Moment hierarchy for the mixed-spin (1/2, 1) Heisenberg model on the pendant-spin triakis triangular lattice, J = (1, −0.5, 1, 0.5)

Spins 1/2 (A, B and C sites) and 1 (D sites) sit on the infinite triakis triangular lattice with one extra site hanging from every site. Its 2D cell has six sites (A, B1, B2, C, D1, D2), and A(1,0) is A shifted by (1,0) cells. Each cell's twelve bonds form four symmetry classes:
class 1, J₁ = 1: A–A(1,0), A–A(0,1), A–A(1,−1) (making a connected net)
class 2, J₂ = −0.5: A–B1, A–B1(−1,0), A–B1(0,−1), A–B2, A–B2(1,0), A–B2(0,1) (making a connected net)
class 3, J₃ = 1: A–C (to the pendant sites, making dimers)
class 4, J₄ = 0.5: B1–D1, B2–D2 (to the pendant sites, making dimers)
H = Σ J Sᵢ·Sⱼ counts each bond once, with ħ = 1. Bound the ground-state energy per site, e.

Bounds and proved ranges are rounded outwards (lower ends down, upper ends up). Gaps and percentages come from the printed numbers.

Let c₁, c₂, c₃, c₄ be the means of ⟨S·S⟩ over each class. Then e = 0.5 c₁ − 0.5 c₂ + (1/6)c₃ + (1/6)c₄. Adding angular momenta shows −c₂ ≥ −1/4 on a bond, c₄ ≥ −1 on a bond, 2c₁ + c₃ ≥ −5/4 on a three-arm star (A, C, A(1,0), A(−1,0)) and 6c₁ + c₃ ≥ −9/4 on a seven-arm star (A, C, A(1,0), A(−1,0), A(0,1), A(0,−1), A(1,−1), A(−1,1)). Multiplying by 0.5, 1/6, 0.125 and 1/24 and summing gives e ≥ −0.5417.

Any state bounds e from above. These repeat a unit along the given cell vectors, perhaps with commuting or disjoint gates on top, so that interval arithmetic can evaluate them on the infinite lattice.
optimized unit | repeated by | e ≤
twelve unentangled spins | (1,0) (1,−2) | −0.2083
twelve spins with 24 commuting gates exp(−iθSᶻSᶻ), one a bond, in local axes | (1,0) (1,−2) | −0.3132
one 14-site and five 2-site clusters | (2,−2) (1,1) | −0.3172
one 14-site and five 2-site clusters joined by one 4-site gate | (2,−2) (1,1) | −0.3223

The matrix ⟨P†Q⟩ over any list of operators is positive semidefinite in every state. A ground state averaged over symmetries keeps its energy, so entries can be equated under translations and 12 point operations, and many vanish or coincide by spin symmetries and time reversal. Optimizing over the remaining entries, or moments, is a semidefinite program, whose dual certificate is verified in interval arithmetic. Lists are centred on A, B1, C and D1, with 1 included, and reach is the sum of an operator's sites' distances from the centre, in bonds. For example, with A, A(1,0), B1 as sites 0 to 2, the matrix's real part, summed over components, includes
P \ Q | S₀ | S₁ | S₂ | iS₀×S₁ | iS₀×S₂
S₀ | 3/4 | c₁ | c₂ | −c₁ | −c₂
S₁ | c₁ | 3/4 | c₂ | c₁ | 0
S₂ | c₂ | c₂ | 3/4 | 0 | c₂
iS₀×S₁ | −c₁ | c₁ | 0 | 3/8 − (1/2)c₁ | (1/2)c₂
iS₀×S₂ | −c₂ | 0 | c₂ | (1/2)c₂ | 3/8 − (1/2)c₂

rung | operators added (how many at each centre) | moments | e ≥ | relative gap to −0.3223 | uncertified c₁, c₂, c₃, c₄ | seconds
1 | Sᵢ to reach 1 (14+5+2+2) | 14 | −0.5792 | 80% | −0.25, 0.25, −0.75, −1.22 | <0.1
2 | Sᵢ to reach 2 (56+29+14+5) | 67 | −0.5792 | 80% | −0.25, 0.25, −0.75, −1.22 | <0.1
3 | Sᵢ·Sⱼ on bonds to reach 3 (85+37+13+4) | 201 | −0.4282 | 33% | −0.22, 0.09, −0.62, −1.00 | 0.1
4 | Sᵢ×Sⱼ on bonds to reach 2 (31+7+1+1) | 249 | −0.3602 | 12% | −0.14, 0.07, −0.54, −0.98 | 0.2
5 | rank-2 SᵢSⱼ on bonds to reach 2 (31+7+1+1) | 249 | −0.3602 | 12% | −0.14, 0.07, −0.54, −0.98 | 0.2
6 | products of spins two steps apart to reach 2 (306+81+36+9) | 1337 | −0.3575 | 11% | −0.14, 0.07, −0.55, −0.98 | 3
7 | Sᵢ to reach 4 (248+185+134+89); Sᵢ·Sⱼ on bonds to reach 6 (295+199+127+67); Sᵢ×Sⱼ on bonds to reach 4 (127+67+31+7); rank-2 SᵢSⱼ on bonds to reach 4 (127+67+31+7) | 4244 | −0.3482 | 8.0% | −0.12, 0.07, −0.56, −0.98 | 52
Rank 2 is the symmetric traceless part of the tensor product, and pairs two steps apart get all three products. Three-spin products live on connected triples, as Sᵢ(Sⱼ·Sₖ) and Sᵢ·(Sⱼ×Sₖ). The levels of a bond require c₄ ≥ −1, but rungs 1 and 2 have −1.22 and −1.22. Rung 3 has −1.00.

Starting from rung 6's −0.3575, each group of operators is either dropped or extended by one shell, and the extensions' gains were used to choose rung 7:
operators | e ≥ if dropped | next reach (how many) | moments | e ≥ if extended
Sᵢ | −0.3578 | 3 (134+89+56+29) | 1433 | −0.3508
Sᵢ·Sⱼ on bonds | −0.3575 | 4 (127+67+31+7) | 1642 | −0.3575
Sᵢ×Sⱼ on bonds | −0.3578 | 3 (85+37+13+4) | 1891 | −0.3515
rank-2 SᵢSⱼ on bonds | −0.3575 | 3 (85+37+13+4) | 1891 | −0.3575
products of spins two steps apart | −0.3602 | not run | – | –
three-spin products | absent | 2 (312+24+0+0) | 1337 | −0.3570
Dropping products of spins two steps apart costs most, 0.0027 or 7.7% of that rung's gap. Of the extensions that were run, that of Sᵢ gains most, 0.0067 or 19% of that rung's gap. Adding Sᵢ·Sⱼ on bonds gained 0.151 at first, but none of that is lost by dropping them now.

Rung 7 raises the −0.5417 worked out above to −0.3482, with a separate certificate that isn't printed. So −0.3482 ≤ e ≤ −0.3223, which is 0.1140 to 0.1399 below the unentangled state's −0.2083. Minimizing and maximizing a mean under rung 6 and e ≤ −0.3223 bounds it too.
symmetry-averaged mean | rung 7, uncertified | best trial state | proved range
c₁ | −0.118 | −0.095 | −0.206 to 0.021
c₂ | 0.067 | 0.036 | −0.025 to 0.155
c₃ | −0.557 | −0.555 | not run
c₄ | −0.976 | −0.985 | ≤ −0.717
S·S on A–D1 (2 steps) | −0.146 | not run | −0.396 to 0.119
S·S on A–B1(1,−1) (2 steps) | −0.026 | not run | −0.282 to 0.162
S·S on A–D1(1,−1) (3 steps) | 0.031 | not run | ≥ −0.635
S·S on A–D1(1,0) (3 steps) | 0.023 | not run | not run
S·S on A–D1(2,−1) (4 steps) | −0.002 | not run | not run

At other values of J₄, rung 6 and a state with commuting gates, its repeating unit and angles chosen afresh for each row, give these bounds, beside the rung's uncertified means:
J₄ | e ≥ | e ≤ | relative gap | c₁ | c₂ | c₃ | c₄ | S·S on A–D1
−0.1 | −0.2187 | −0.1862 | 17% | −0.12 | 0.10 | −0.53 | 0.49 | 0.15
0.1 | −0.2302 | −0.1921 | 20% | −0.13 | 0.09 | −0.53 | −0.89 | −0.18
0.3 | −0.2926 | −0.2509 | 17% | −0.13 | 0.08 | −0.54 | −0.97 | −0.18
0.7 | −0.4230 | −0.3762 | 12% | −0.14 | 0.07 | −0.55 | −0.98 | −0.17
0.9 | −0.4887 | −0.4396 | 11% | −0.14 | 0.06 | −0.55 | −0.99 | −0.17
1.3 | −0.6208 | −0.5666 | 9.6% | −0.14 | 0.06 | −0.55 | −0.99 | −0.17